Certifying the spin gap of a C₁₂H₁₀ non-Kekulé diradical with two squares in the Hubbard model

The molecule is C₁₂H₁₀, with the SMILES [CH2]C(=C)C1=C([CH2])C=C1C1=CC=C1. Its 12 carbons, numbered in that order, have one π orbital each, and the 13 bonds are 1–2–3, 4–5–6, 7–8–9–10–11–12, 2–4, 4–8, 5–7 and 9–12. The Hamiltonian is H = −t Σ hᵢⱼ + U Σ nᵢ↑nᵢ↓, where hᵢⱼ = Σσ (c†ᵢσ cⱼσ + h.c.) hops along a bond. Here t = 1 and U = 1, so energies are in units of t.

For 12 π electrons in this finite lattice model, E(S) is the lowest energy with total spin S. Which spin lies lowest, and by how much?

Bounds are rounded outwards (lower ones down, upper ones up). Gaps and ratios come from the rounded numbers.

The Hückel levels are ±2.479, ±2, ±1.477, ±0.819 and 0 (four times), so 12 free electrons leave an open shell, with four in the four orbitals at 0. Atoms 1, 3, 4, 6, 7, 9 and 11 form one sublattice, against five in the other, so Lieb's theorem gives S = 1, but not the size of the gap. The table has the first four of the seven possible spins.

S | multiplets | free electrons | E(S) ≤ (Lanczos vector)
0 | 226,512 | −13.55 | −11.1545
1 | 382,239 | −13.55 | −11.2373
2 | 196,625 | −13.55 | −11.2133
3 | 44,044 | −11.91 | −9.8944

The trial states suggest Δ = E(2) − E(1) ≈ 0.0240, but a positive lower bound on Δ needs a lower bound on E(2) above −11.2373. We minimize ⟨H⟩ over moments for which ⟨A†B⟩ is a positive semidefinite matrix, and verify the dual solution in interval arithmetic. The sector enters as ⟨A†Z⟩ = 0 for Z = Σnᵢ − 12 and the total Sᶻ − S and S⁺, which annihilate a multiplet's top state. Moments are averaged over particle–hole conjugation and the four permutations of the atoms that preserve H. Rung 0 draws A and B from 1, cᵢσ, nᵢ, nᵢ↑nᵢ↓, cᵢ↑cᵢ↓ and the spins Sᵢ, and each later rung adds a family, all together with adjoints, spin-rotated images and i ↔ j.

rung | added | moments | seconds | E(1) ≥ | E(2) ≥ | Δ ≥ | Δ ≤
0 | – | 394 and 394 | 0.4 | −13.5512 | −13.5512 | −2.3139 | 2.3379
1 | nᵢ↓cᵢ↑ on the 12 atoms | 533 and 533 | 0.7 | −11.6705 | −11.3285 | −0.0912 | 0.4572
2 | Sᶻᵢcⱼ↑ + S⁻ᵢcⱼ↓ on the 13 bonds | 1074 and 1074 | 3.2 | −11.3730 | −11.2695 | −0.0322 | 0.1597
3 | Sᶻᵢcₖ↑ + S⁻ᵢcₖ↓ on the 15 pairs i, k two bonds apart | 2159 and 2159 | 17 | −11.3202 | −11.2479 | −0.0106 | 0.1069
4 | nᵢcⱼ↑ on the 13 bonds | 3282 and 3282 | 52 | −11.3138 | −11.2407 | −0.0034 | 0.1005
5 | c†ᵢσ cⱼσ′ and cᵢσ cⱼσ′ on the 13 bonds | 3850 and 3850 | 84 | −11.3100 | −11.2388 | −0.0015 | 0.0967

No rung proves Δ > 0: the last leaves 0.0255 between the bounds on E(2), which is 1.1 times the expected gap. The differences of each rung's two lower bounds, 0.3420, 0.1035, 0.0723, 0.0731 and 0.0712 from rung 1 on, are only estimates. At rung 3, a rotation-invariant mixture with only ⟨S²⟩ ≥ 6 has 1042 moments and gives E(2) ≥ −11.3321, a loss of 0.0842. Keeping Sᶻ = 2 but dropping the condition on S⁺ gives −11.2480, a loss of 0.0001.

Some uncertified moments at rung 5, beside the symmetry-averaged trial states', are:

moment | S = 1, optimum | S = 1, trial | S = 2, optimum | S = 2, trial
⟨Sᶻ₁⟩ | 0.292 | 0.300 | 0.327 | 0.327
⟨Sᶻ₂⟩ | −0.037 | −0.041 | −0.044 | −0.046
⟨Sᶻ₄⟩ | 0.165 | 0.205 | 0.232 | 0.236
⟨Sᶻ₅⟩ | −0.012 | −0.024 | −0.027 | −0.032
⟨Sᶻ₆⟩ | 0.056 | 0.110 | 0.166 | 0.167
⟨Sᶻ₇⟩ | 0.167 | 0.223 | 0.268 | 0.272
⟨Sᶻ₈⟩ | −0.015 | −0.031 | −0.029 | −0.036
⟨Sᶻ₉⟩ | 0.048 | 0.105 | 0.140 | 0.144
⟨h₁₂⟩ | 1.191 | 1.198 | 1.195 | 1.197
⟨h₂₄⟩ | 0.952 | 0.940 | 0.945 | 0.941
⟨h₄₅⟩ | 0.759 | 0.746 | 0.756 | 0.751
⟨h₄₈⟩ | 0.868 | 0.864 | 0.855 | 0.857
⟨h₅₆⟩ | 1.507 | 1.527 | 1.500 | 1.516
⟨h₅₇⟩ | 0.870 | 0.861 | 0.876 | 0.868
⟨h₇₈⟩ | 1.030 | 1.032 | 1.012 | 1.018
⟨h₈₉⟩ | 1.136 | 1.139 | 1.155 | 1.160
electrons per orbital at −1.477 | 1.983 | 1.982 | 1.982 | 1.983
electrons per orbital at −0.819 | 1.972 | 1.968 | 1.961 | 1.972
electrons per orbital at 0.000 | 1.000 | 1.000 | 1.000 | 1.000
electrons per orbital at 0.819 | 0.028 | 0.032 | 0.039 | 0.028

For other values of U the first rungs give these lower bounds on Δ.

U | E(1) ≤ | E(2) ≤ | difference | rung 1 | rung 2 | rung 3
2 | −9.334 | −9.252 | 0.082 | −0.293 | −0.078 | −0.024
4 | −6.634 | −6.435 | 0.199 | −0.599 | −0.130 | −0.022
8 | −3.960 | −3.715 | 0.245 | −0.632 | −0.132 | 0.037
16 | −2.114 | −1.945 | 0.169 | −0.403 | −0.084 | 0.063